Magnetization steps of spins 1/2 on a ring of 12 with third-neighbour bonds

All 12 sites have spin s = 1/2. H = Σ J Sᵢ·Sⱼ over 24 bonds:
J = 1 on the path 1–2–…–12, 1–4, 1–10, 1–12, 2–5, 2–11, 3–6, 3–12, 4–7, 5–8, 6–9, 7–10, 8–11, 9–12
Bound the lowest energy E(S) of each total spin. With M the total Sᶻ, which M are provably the ground state's in H − hM?

Bounds on E(S) are rounded outwards (lower ones down, upper ones up). Gaps, steps and percentages come from the printed numbers.

The polarized state has E(6) = 24×0.25 = 6. A magnon Σ uᵢS⁻ᵢ lowers this by ε if εuᵢ = Σⱼ J sⱼ(uᵢ − uⱼ). Here Σⱼ J sⱼ is 2 on every site, which leads to ε(ε − 3/2)²(ε − 2)²(ε − 5/2)²(ε − 4)(ε² − 4ε + 13/4)² = 0. The largest ε is 4. Magnons are bosons whose hard cores and SᶻSᶻ repulsion (J > 0) only raise the energy, so E(6 − k) ≥ 6 − 4k, and ε is the saturation field. A mode with this ε has u = 1 on {1,3,5,7,9,11} and −1 on {2,4,6,8,10,12}.

For S = 2, split H − 2.375M into solvable pieces and their symmetry images, whose minima add up to a lower bound. S(A) sums the spins on the sites A, and a ⊗ b → c gives the sizes of two spins and of their sum. M′ is a piece's own M:
  0.25 S(1,3)·S(2,4,12) − 0.375M′ is least at 1 ⊗ 3/2 → 1/2: 0.25×(−2.5) − 0.375×(1/2) = −0.8125 [12 images]
  0.5 S(1,7)·S(4,10) − 0.5M′ is least at 1 ⊗ 1 → 0: 0.5×(−2) − 0.5×0 = −1; likewise S(2,8)·S(5,11) and S(3,9)·S(6,12)
Bonds in several pieces get their full J: 4×0.25 = 1 on 1–2; 0.5 + 2×0.25 = 1 on 1–4 (and bonds equivalent by symmetry). The pieces' fields total 0.5 + 5×0.375 = 2.375 on every site. The sum is −12×0.8125 − 3×1 = −12.75, so at M = S, E(S) ≥ −12.75 + 2.375S.

A moment bound minimizes ⟨H⟩ requiring only ⟨O†O⟩ ≥ 0 for spin polynomials O of a given degree (at degree 3, scalars and vectors on connected sites), and that S² acts as S(S+1) in the moments used. From degree 2 it also uses two facts about a sector's lowest state: ⟨[H, Sᵢ·Sⱼ×Sₖ]⟩ = 0, and ⟨[O, [H, O]]⟩ ≥ 0 for O = Σ c Sᵢ·Sⱼ. At S = 2 the sizes are 6 (<0.1 s), 90 (0.1 s) and 570 (1 s) moments. Certified bounds on E(S), with the pieces retuned for each S:
S | multiplets | magnons ≥ | pieces ≥ | degree 1 ≥ | degree 2 ≥ | degree 3 ≥ | trial ≤
5 | 11 | 2.000 | 2.000 | −8.001 | 1.999 | 1.999 | 2.000
4 | 54 | −2.000 | −2.000 | −11.334 | −1.516 | −1.474 | −1.471
3 | 154 | −6.000 | −5.625 | −14.001 | −4.359 | −4.322 | −4.303
2 | 275 | −10.000 | −8.000 | −16.001 | −6.501 | −6.469 | −6.445
1 | 297 | −14.000 | −9.000 | −17.334 | −7.923 | −7.902 | −7.884
0 | 132 | −18.000 | −9.000 | −18.001 | −8.628 | −8.609 | −8.605

Relative to the spectrum's width, about 6 + 8.605 = 14.605, the worst gaps to the trial energies are 64% for magnons (at S = 0), 11% for pieces (at S = 2), 68% for degree 1 (at S = 5), 0.38% for degree 2 (at S = 2) and 0.16% for degree 3 (at S = 2).

M = S is lowest wherever its trial energy − hS is below the lower bound − hS′ of every other spin S′. That proves these steps below saturation:
  M = 0 between h = 0 and −7.902 + 8.605 = 0.703
  M = 1 between h = −7.884 + 8.609 = 0.725 and −6.469 + 7.884 = 1.415
  M = 2 between h = −6.445 + 7.902 = 1.457 and −4.322 + 6.445 = 2.123
  M = 3 between h = −4.303 + 6.469 = 2.166 and −1.474 + 4.303 = 2.829
  M = 4 between h = −1.471 + 4.322 = 2.851 and 2 + 1.471 = 3.471
  M = 5 between h = 2 + 1.474 = 3.474 and 6 − 2 = 4
The widest of these, at M = 0, spans 18% of the saturation field. The graph is bipartite, so Lieb–Mattis gives S = 0 at h = 0 without any numerics.